A one-dimensional cluster A₂B with contact forces

The real line holds two bosons A of mass 4 and one particle B of mass 9. H = Σpᵢ²/2mᵢ + Σgᵢⱼδ(xᵢ − xⱼ) over three pairs (ħ = 1), where g(AA) = −4 and g(AB) = −3. Is A₂B stable, and where is the bottom E of its spectrum?

Decimal bounds, including those on the margin of stability, are rounded outwards (lower ones down, upper ones up). Percentages come from the printed bounds.

A pair of reduced mass μ has the cusp exp(−κ|x|), with κ = −μg: κ(AA) = 4 × 2 = 8 and κ(AB) = 3 × 36/13 = 108/13. So A₂ is bound at −½ × 8 × 4 = −16 and AB is bound at −½ × 108/13 × 3 = −162/13.

Hall–Post: the internal kinetic energy is the sum of the pairs' relative ones with weights (mᵢ + mⱼ)/17, and each weight divides that pair's energy. That gives E ≥ −16/(8/17) − 2 × (162/13)/(13/17) = −11254/169 ≥ −66.5918.

Barta: E is at least the least Hψ/ψ of any positive ψ. The product ψ of the three cusps cancels every δ, and decays in each gap at the rate a = Σκ of the pairs spanning it. With vᵢ = −∂ᵢ ln ψ/mᵢ, the two orderings up to reflection have
ordering | a | v | Hψ/ψ = −Σ½mv² | probability
AAB | 212/13, 216/13 | −53/13, −1/13, 24/13 | −5618/169 − 2/169 − 2592/169 = −8212/169 | 53/80
ABA | 212/13, 212/13 | −53/13, 0, 53/13 | −5618/169 − 5618/169 = −11236/169 | 27/80
The least value, in ABA, proves E ≥ −11236/169 ≥ −66.4853. The probabilities go as 1/Πa, halved for ABA with no separate mirror image, and averaging gives E ≤ −3551/65 ≤ −54.6307.

The v need not be a gradient. Squaring ∂ᵢ + mᵢvᵢ proves E ≥ −max Σ½mv² whenever the separation speeds of two neighbours, before and after their exchange, add up to at least −2g: 8 for AA and 6 for AB. The optimum rounds to this, with v reversed and negated in mirror images.
ordering | v | Σ½mv²
AAB | −4.27, −0.27, 2.02 | 54.9734
ABA | −3.71, 0, 3.71 | 55.0564
In AAB, for instance, AA has 2 × 4 = 8 and AB has 2.29 + 3.71 = 6 with ABA. Hence E ≥ −55.0564.

For an upper bound, let the rate in a gap depend freely on the two groups that it separates: a = 16.1 for A–AB and 17.5 for B–A₂.
ordering | probability | v | Σ½mv² | contacts Σga
AAB | 0.6479 | −4.025, −0.35, 35/18 | 49.66 | −64.4 − 52.5 = −116.9
ABA | 0.3521 | −4.025, 0, 4.025 | 64.80 | −48.3 − 48.3 = −96.6
The unrounded entries give E ≤ −54.7601, and sums of 3, 8 and 24 such functions, with identical particles told apart and then symmetrized, give −54.7938, −54.8574 and −54.8633 (0.54 s).

Against E ≤ −54.8633, relative gaps are 21% for Hall–Post, 21% for Barta and 0.26% for the unrounded v, whose bound is −55.0050 (4 ms). Uncertified, the optimum's multipliers (and the trial state) give probability 0.620 (0.636) to AAB and 0.380 (0.364) to ABA, while ⟨δ⟩ is 10.60 (10.49) for AA and 11.27 (11.29) for AB.

Thresholds are −16 for B + A₂ and −162/13 for A + AB. So A₂B is stable, by at least 38.8633 and at most 39.0050, against B + A₂.